Bound states of a waveguide link with two leads

· · · · A · ↑
· B C D E F G
H I · J · K ·
· ↓ · · · · ·

The lettered columns are 2, 2, 2, 2, 3, 2 and 3 wide, and the rows, from the top, 2, 3 and 3 high. Each arrow continues its row or column to infinity. With hard walls, bound the eigenvalues λₙ of −∇² below the continuum.

Bounds are rounded outwards (lower ones down, upper ones up). Gaps and binding energies come from the printed numbers.

The leads are 2 and 3 wide, so the continuum's edge is π²/9 = 1.096623. Hersch's method gives each shared border its own number p, and adds p∫ψ² over that border to the energy on one side and −p∫ψ² on the other, which changes nothing in total. Each piece then separates into intervals with these Robin coefficients at their ends (∞ at walls), and λ₁ is at least the lowest piece's level. The table gives each interval's two coefficients and its ground state, with rounded constants and coordinates measured within the piece, and adds up the exact levels, each rounded down.

piece | x ends: ground state | y ends: ground state | level ≥
A | (∞, ∞): sin(πx/3) | (−0.7, ∞): sinh(0.570(2−y)) | 1.096 − 0.326 = 0.770
B | (∞, −0.4): sin(0.380x) | (0.6, ∞): sin(0.749(3−y)) | 0.144 + 0.560 = 0.704
C | (0.4, −0.6): cosh(0.622x + 0.76) | (∞, ∞): sin(πy/3) | −0.387 + 1.096 = 0.709
D | (0.6, −0.3): sinh(0.158x + 0.27) | (1.3, ∞): sin(0.854(3−y)) | −0.026 + 0.728 = 0.702
E | (0.3, 0.1): cos(0.338x − 0.73) | (∞, 0.7): sin(0.770y) | 0.114 + 0.592 = 0.706
F | (−0.1, 0.1): exp(−0.1x) | (1.3, ∞): sin(0.854(3−y)) | −0.010 + 0.728 = 0.718
G | (−0.1, ∞): sin(0.451(3−x)) | (∞, 0.61): sin(0.751y) | 0.203 + 0.563 = 0.766
H | (∞, −0.7): sinh(0.570x) | (∞, ∞): sin(πy/3) | −0.326 + 1.096 = 0.770
I | (0.7, ∞): sin(1.07(2−x)) | (1.32, −0.6): sinh(0.586y + 0.48) | 1.153 − 0.344 = 0.809
J | (∞, ∞): sin(πx/2) | (∞, −1.3): sinh(1.30y) | 2.467 − 1.688 = 0.779
K | (∞, ∞): sin(πx/2) | (∞, −1.3): sinh(1.30y) | 2.467 − 1.688 = 0.779

The lead at I, with p = −1.32, has π²/4 − 1.32² ≥ 0.725 and the lead at G, with p = −0.61, has π²/9 − 0.61² ≥ 0.724. So λ₁ ≥ 0.702.

Cutting off a lead 1.5 widths down with a Robin wall of coefficient κ leaves a tail that costs at least its threshold minus κ². So λₙ is at least the smaller of that and the cut region's n-th level, which finite elements bound by Lehmann–Goerisch. The same functions, with tails that decay at the rate κ, give upper bounds. Binding is the edge minus the upper bound.

n | widest lead's κ | lower | upper | binding/edge | gap/binding
1 | 0.5036 | 0.842863 | 0.842899 | 23.1% | 0.014%
2 | 0.2724 | 1.02234 | 1.02239 | 6.77% | 0.067%

Neumann cuts at the arrows' tails (Robin ones in narrower leads) leave level 3 at or above 1.209, so exactly two levels lie below the edge. The maps give the trial probabilities in percent (uncertified), with the sign of ψ, or ± where both signs matter.

n = 1, with 2% in the leads:
 ·  ·  ·  ·  6  ·  ·
 · <1  2 12 50 19  8
<1 <1  · <1  ·  1  ·

n = 2, with 22% in the leads:
  ·   ·   ·   ·  −1   ·   ·
  ·  −1  −5 −13  −9 +12 +36
 <1  <1   ·  −1   ·  <1   ·